Bounds on the charge gap of an 11-site piece of the triangular lattice in the Hubbard model

The sites, with one orbital each, lie on a triangular grid:

       1
 2   3   4   5       6
       7   8   9  10  11

The 16 nearest-neighbour bonds are 2–3–4–5, 7–8–9–10–11, 1–3, 1–4, 3–7, 4–7, 4–8, 5–8, 5–9, 6–10 and 6–11. The Hamiltonian is H = −t Σ hᵢⱼ + U Σ nᵢ↑nᵢ↓, where hᵢⱼ = Σσ (c†ᵢσ cⱼσ + h.c.) hops along a bond. Here t = −1 and U = 12, so energies are in units of |t|.

E(N) is the lowest energy of this finite lattice model with N electrons and any spin. We bound Δ = E(12) + E(10) − 2E(11).

Bounds are rounded outwards (lower ones down, upper ones up). Differences and percentages come from the printed numbers.

The one-electron levels are −2.0537, −1.8955, −1.4184, −1.1312, −1, −0.3698, 0.1955, 0.3518, 1.6245, 2.2429 and 3.4539, so 11 free electrons leave an open shell, with one in the orbital at −0.3698. Site by site, the frontier orbital is (0.19, −0.33, 0.12, −0.19, −0.50, −0.28, 0.29, −0.04, 0.41, 0.38, −0.28) at −0.3698.

energy | N = 10 | N = 11 | N = 12 | second difference
free electrons | −14.9976 | −15.3674 | −15.7372 | 0.0000
least interaction energy | 0 | 0 | 12 | 12
best determinant found (upper bounds) | −4.199 | −1.991 | 8.041 | 7.824
Lanczos vector (upper bounds) | −5.146 | −2.758 | 6.506 | 6.876

The Lanczos vectors have spins 0, 1/2 and 1. To prove Δ > 0, lower bounds on E(10) and E(12) must add up to more than 2×(−2.758) = −5.516. For each N we minimize ⟨H⟩ over moments for which ⟨A†B⟩ is a positive semidefinite matrix and ⟨A†(Σnᵢ − N)⟩ = 0, averaging over the symmetry (6↔11), and verify the dual solution in interval arithmetic. For N = 11 every multiplet has a member with total Sᶻ = ½, so that is fixed too. Rung 0 draws A and B from 1, cᵢσ, nᵢ, nᵢ↑nᵢ↓, cᵢ↑cᵢ↓ and the spins Sᵢ, and each later rung adds a family, all together with adjoints, spin-rotated images and i ↔ j.

rung | added | most moments | seconds | E(10) ≥ | E(11) ≥ | E(12) ≥ | Δ ≥ | Δ ≤
0 | – | 625 | 0.3 | −14.683 | −14.804 | −3.545 | −12.712 | 30.968
1 | nᵢ↓cᵢ↑ on the 11 sites | 899 | 0.6 | −7.786 | −4.509 | 4.588 | 2.318 | 10.378
2 | Sᶻᵢcⱼ↑ + S⁻ᵢcⱼ↓ on the 16 bonds | 2602 | 6.1 | −6.060 | −3.193 | 5.680 | 5.136 | 7.746
3 | Sᵢ×Sⱼ on the 16 bonds | 2885 | 8.5 | −6.054 | −3.097 | 5.712 | 5.174 | 7.554

Rung 1 is the first to prove Δ > 0. By the last, 11 electrons are favoured over both 10 and 12 for every chemical potential between −2.758 + 6.054 = 3.296 and 5.712 + 2.758 = 8.470. Rung 2 shows that the determinants' 7.824 is too high. The last brackets on the three energies are 0.908, 0.339 and 0.794 wide, which makes that on Δ 2.380 wide, or 35% of the trial states' |Δ|.

Rung 3 gives these bounds when it is told less about the sector.

rung 3 with | E(10) ≥ | E(11) ≥ | E(12) ≥ | Δ ≥ | Δ ≤
no condition on Sᶻ | −6.054 | −3.120 | 5.712 | 5.174 | 7.600
only ⟨Σnᵢ⟩ = N | −6.054 | −3.120 | 5.712 | 5.174 | 7.600

These are some of the last rung's uncertified moments, with the symmetry-averaged trial states' in brackets.

moment | N = 10 | N = 11 | N = 12
⟨n₁⟩ | 0.927 (0.920) | 1.002 (1.002) | 1.064 (1.076)
⟨n₂⟩ | 0.966 (0.968) | 1.000 (0.999) | 1.027 (1.016)
⟨n₃⟩ | 0.887 (0.881) | 0.998 (0.997) | 1.112 (1.112)
⟨n₄⟩ | 0.857 (0.816) | 0.998 (0.994) | 1.204 (1.272)
⟨n₅⟩ | 0.883 (0.846) | 1.000 (1.004) | 1.113 (1.128)
⟨n₆⟩ | 0.953 (1.001) | 1.001 (1.003) | 1.026 (1.011)
⟨n₇⟩ | 0.890 (0.862) | 1.002 (1.006) | 1.107 (1.106)
Σ⟨nᵢ↑nᵢ↓⟩ | 0.160 (0.164) | 0.253 (0.216) | 1.202 (1.191)

Around other electron numbers, rung 2 gives:

N | E(N) ≥ | E(N) ≤ | Δ ≥ | trial Δ | Δ ≤
7 | −8.951 | −8.268 | – | – | –
8 | −8.647 | −7.950 | −0.748 | 0.813 | 2.207
9 | −7.697 | −6.819 | −1.069 | 0.542 | 2.298
10 | −6.060 | −5.146 | −0.598 | 0.715 | 2.543
11 | −3.193 | −2.758 | 5.136 | 6.876 | 7.746
12 | 5.680 | 6.506 | −0.593 | 0.569 | 2.221
13 | 15.612 | 16.339 | −0.911 | 0.489 | 1.943
14 | 26.087 | 26.661 | −0.390 | 0.748 | 1.896
15 | 37.320 | 37.731 | – | – | –